Three electrons in a quartic double well, in one dimension

Three electrons (ħ = m = 1) move in the continuum on the whole line, in the potential v(x) = 0.1x⁴ − 0.2x². They have the softened Coulomb repulsion w(r) = 0.5/√(r² + 1). E is the lowest doublet, and E′ the lowest quartet.

Bounds, including those on v, orbital energies and Onsager's cost, are rounded outwards (lower ones down, upper ones up); a tiny safety margin can shift even round values. Tabulated gaps and the percentage recovered come from the printed numbers.

Cutting the line at ±4 with Neumann conditions can only lower E, and v ≥ 22.399 outside. With one, two or three electrons out there, their repulsion dropped and the rest bounded as below, the energy is at least 0.695 + 22.399 = 23.094, 0.169 + 2 × 22.399 = 44.967 or 3 × 22.399 = 67.197. So a lower bound for |x| < 4 holds on the whole line, up to 23.094.

Inside the cuts, orbitals 1 to 4 have energies of at least 0.169, 0.776, 1.735, 2.852. Dropping w gives E ≥ 2 × 0.169 + 0.776 = 1.114.

Onsager: w is positive definite, so the three electrons with countercharges 1, 1 and 1 at −1.25, 0 and 1.25 have energy ≥ 0, self-terms included. In place of their repulsion, v gains w(|x + 1.25|) + w(|x|) + w(|x − 1.25|), at a cost of ½(3 + 1² + 1² + 1²)w(0) + 2w(1.25) + w(2.5) ≤ 2.311. The new levels inside the cuts give E ≥ 2 × 1.218 + 1.739 − 2.311 = 1.864, recovering 81% of w's effect (about 0.924).

A preliminary trial state gives E ≤ 2.04. Bazley's inequality w ≥ P[P(w + c)⁻¹P]⁻¹P − c holds for any projection P and shift c > 0. If P keeps the orbital products with energy under the cutoff 2.04 + 3c, all others stay at or above 2.04, and a finite matrix gives the bound. Projected singly, the pairs in the orbitals (1,1,2), even or odd under exchange, would trade means for harmonic means:
pair | number | ⟨w⟩ | 1/⟨1/(w + 0.2)⟩ − 0.2
(1,1) even | 1 | 0.364 | 0.344
(1,2) odd | 1.5 | 0.322 − 0.072 ≈ 0.250 | 0.238
(1,2) even | 0.5 | 0.322 + 0.072 ≈ 0.394 | 0.378
First order is about 1.114 + 0.364 + 1.5 × 0.250 + 0.5 × 0.394 ≈ 2.050. The cutoff 2.64 keeps three doublets and gives 2.016. The best trial state's main configurations in the first eight orbitals have these uncertified weights.
orbitals | energy | in that matrix's lowest state | in the best trial state
(1,1,2) | 2 × 0.169 + 0.776 = 1.114 | 1.0000 | 0.9918
(1,2,3) | 0.169 + 0.776 + 1.735 = 2.680 | left out | 0.0066
(1,1,4) | 2 × 0.169 + 2.852 = 3.190 | left out | 0.0014
all others | – | under 0.0005 | 0.0002

Rayleigh–Ritz with walls at ±4 gives upper bounds, and gaps are relative to w's effect, 0.924.
c | cutoff | Neumann states | lower | upper | gap | time
0.2 | 2.64 | 3 | 2.016 | 2.052 | 3.9% | 50 ms
0.7 | 4.14 | 10 | 2.0347 | 2.0386 | 0.42% | 80 ms
1.5 | 6.54 | 28 | 2.03745 | 2.03787 | 0.045% | 70 ms
3 | 11.04 | 80 | 2.037731 | 2.037766 | 0.0038% | 80 ms
5 | 17.04 | 206 | 2.0377519 | 2.0377578 | 0.00064% | 0.13 s
So 2.0377519 ≤ E ≤ 2.0377578. Even without w, the enclosures of the orbital energies would leave a gap of 2.4×10⁻⁶. The trial state has ⟨Σw⟩ ≈ 0.908 and largest natural occupations 1.998, 1.000, 0.002, under 0.001.

The same method encloses the other state.
state | bound without w (inside the cuts) | main orbitals and weight | lower | upper | minus E
lowest quartet | 2.680 | (1,2,3), over 99% | 3.446947 | 3.446962 | [1.4091892, 1.4092101]

Other repulsions give:
w | E | E′ − E
0.05/√(r² + 1) | [1.20919, 1.20921] | [1.54970, 1.54973]
0.125/√(r² + 1) | [1.34888, 1.34889] | [1.52541, 1.52543]
0.25/√(r² + 1) | [1.58026, 1.58027] | [1.48570, 1.48573]
0.75/√(r² + 1) | [2.48835, 2.48836] | [1.33645, 1.33648]